Free energy of the spin-½ Heisenberg antiferromagnet on the simple cubic lattice with two types of bond at T = 6

The infinite simple cubic lattice has sites A and B in each cell (x,y,z). With a bare letter meaning cell 0, the bonds of type 1 are the translates of A–A(0,1,0), A–A(0,0,1), A–B and A–B(−1,0,0); those of type 2 are the translates of B–B(0,1,0) and B–B(0,0,1). Each site has Pauli matrices σ = (X, Y, Z), and H is the sum of σᵢ·σⱼ over bonds of type 1 and (1/2) σᵢ·σⱼ over bonds of type 2. Bound f = −T ln tr e^(−H/T) per site.

Bounds are rounded outwards (lower ones down, upper ones up). Gaps and their scale Δ come from the printed numbers, and Δ is rounded up.

Cover the lattice with copies of a tile of N sites. The product of their Gibbs states gives Nf ≤ −T ln tr e^(−H_tile/T) + ⟨cut bonds⟩ (Gibbs–Bogoliubov). For a lower bound, put bonds related by H's symmetries in one class, and divide each coupling in the tile by the share of its class that the tiles keep. H is then the mean of that tiling's symmetric images, and as f is concave in H, Nf is at least the scaled tile's free energy.

The tile 1 = A, 2 = B has these levels.
total spin 0: −3
total spin 1: 1
The trace is e^(1/2) + 3e^(−1/6) ≈ 4.18817, and the cut bonds average zero, so f ≤ −4.2967. It lacks a class of bond, and so gives no lower bound.

The tile 1 = A(0,0,−1), 2 = B(0,0,−1), 3 = A, 4 = B, repeated by (1,0,0), (0,1,0) and (0,0,2), has these levels.
total spin 0: (−7 − 2√13)/2, (−7 + 2√13)/2
total spin 1: (−3 − 2√5)/2, −1/2, (−3 + 2√5)/2
total spin 2: 7/2
The trace is e^(1.184) + 3e^(0.623) + 3e^(1/12) + e^(−0.018) + 3e^(−0.123) + 5e^(−7/12) ≈ 18.547, so f ≤ −4.3804. Scaling 1–2, 3–4 by 2 and 1–3, 2–4 by 4 makes the trace e^(3.43050) + 3e^(1.94281) + 3e^(0.0572) + e^(−0.097) + 3e^(−1/3) + 5e^(−5/3) ≈ 59.005, so f ≥ −6.1165.

The tile 1 = A(0,0,−1), 2 = B(0,0,−1), 3 = A, 4 = B, 5 = A(0,0,1), 6 = B(0,0,1), repeated by (1,0,0), (0,1,0) and (0,0,3), has these levels.
total spin 0: the characteristic polynomial has the factor E³ + 14E² + 31E − 18, and the levels are −11.046, −2 − √5, −3.429, −2 + √5, 0.475
total spin 1: −8.042, −5.967, (−1 − √57)/2, −3.744, −2.285, 0.327, 0.432, 2.279, (−1 + √57)/2
total spin 2: −3, (5 − √17)/2, 2 (×2), (5 + √17)/2
total spin 3: 6
With them unrounded, the trace is e^(1.84) + 3e^(1.34) + 3e^(0.99) + 3e^(0.71) + e^(0.71) + … ≈ 82.05, so f ≤ −4.4073. Scaling 1–2, 3–4, 5–6 by 2 and 1–3, 2–4, 3–5, 4–6 by 3 makes the trace e^(4.44) + 3e^(3.39) + 3e^(2.45) + e^(2) + 3e^(1.87) + … ≈ 299.12, so f ≥ −5.7009.

These are the bounds from the tiles found to keep the most squared coupling, with times that leave out that search.
N | bonds kept | f ≥ | f ≤ | time
2 | 1 of 6 | – | −4.2967 | <0.01 s
4 | 4 of 12 | −6.1165 | −4.3804 | 0.01 s
6 | 7 of 18 | −5.7009 | −4.4073 | 0.02 s
8 | 12 of 24 | −5.3967 | −4.4633 | 0.04 s
12 | 20 of 36 | −5.2927 | −4.4900 | 3 s

Now order the sites by z, then y, then x, then letter. Give each a shield, a few earlier sites, and let h be its bonds to earlier sites. By strong subadditivity, f is at least the mean over sites of ⟨h⟩ − T[S(site and shield) − S(shield)]. Each term alone is at least −T ln λmax(R), where R is e^(−h/T) traced over the site.
A has the earlier neighbours B(−1,0,0), A(0,−1,0), A(0,0,−1), and R has eigenvalues 2.094 (×4), 2.484 (×4). Its shield then grows by A(0,1,−1), B(0,−1,0), B(0,0,−1).
B has the earlier neighbours A, B(0,−1,0), B(0,0,−1), and R has eigenvalues 2.031 (×2), 2.094 (×2), 2.216 (×4). Its shield then grows by A(1,−1,0), A(1,0,−1), B(0,1,−1).
So −3 ln(2.484 × 2.216) gives f ≥ −5.12. The Markov entropy decomposition instead minimizes that mean over density matrices that agree wherever their images under H's symmetries overlap, with shields grown to k sites. Its gap to the best tiling's f ≤ −4.4900 is given relative to Δ = 0.656, the most that the best lower bound lets f lie below −T ln 2.
k | unknown averages | f ≥ | gap/Δ | time
3 | 12 | −5.0914 | 92% | 0.2 s
4 | 47 | −4.8694 | 58% | 0.5 s
5 | 150 | −4.8417 | 54% | 2 s
6 | 574 | −4.8139 | 49% | 14 s

These are some uncertified averages in the density matrices that attain those bounds, with a dash where none of them holds the sites.
average | k = 3 | k = 4 | k = 6
⟨XX⟩ on A, A(0,1,0) | −0.269 | −0.220 | −0.208
⟨XX⟩ on A, B | −0.251 | −0.225 | −0.206
⟨XX⟩ on B, B(0,1,0) | −0.200 | −0.155 | −0.117
⟨ZZ⟩ on A, A(0,1,−1) | 0.333 | 0.123 | 0.115
⟨ZZ⟩ on B(−1,0,0), A(0,−1,0) | 0.328 | 0.153 | 0.097
⟨ZZ⟩ on B(−1,0,0), A(0,1,−1) | – | −0.295 | −0.198
⟨ZZ⟩ on A(0,−1,0), A(0,1,−1) | – | −0.237 | −0.247
⟨ZZ⟩ on A, A(1,−1,0) | – | −0.414 | −0.243
⟨ZZ⟩ on B(0,−1,0), B(0,0,−1) | 0.333 | 0.330 | 0.076

With translations as the only lattice symmetry, k = 5 gives −4.8613. For comparison, the high-temperature series −T ln 2 − (27/8)T⁻¹ − (17/8)T⁻² + (327/64)T⁻³ is no bound. It is set beside the bounds on f here.
T | k = 5 ≥ | tiles ≤ | series
24 | −16.787 | −16.714 | −16.779
12 | −8.631 | −8.478 | −8.611
6 | −4.842 | −4.490 | −4.757
3 | −3.582 | −2.745 | −3.251
3/2 | −3.580 | −2.206 | −2.720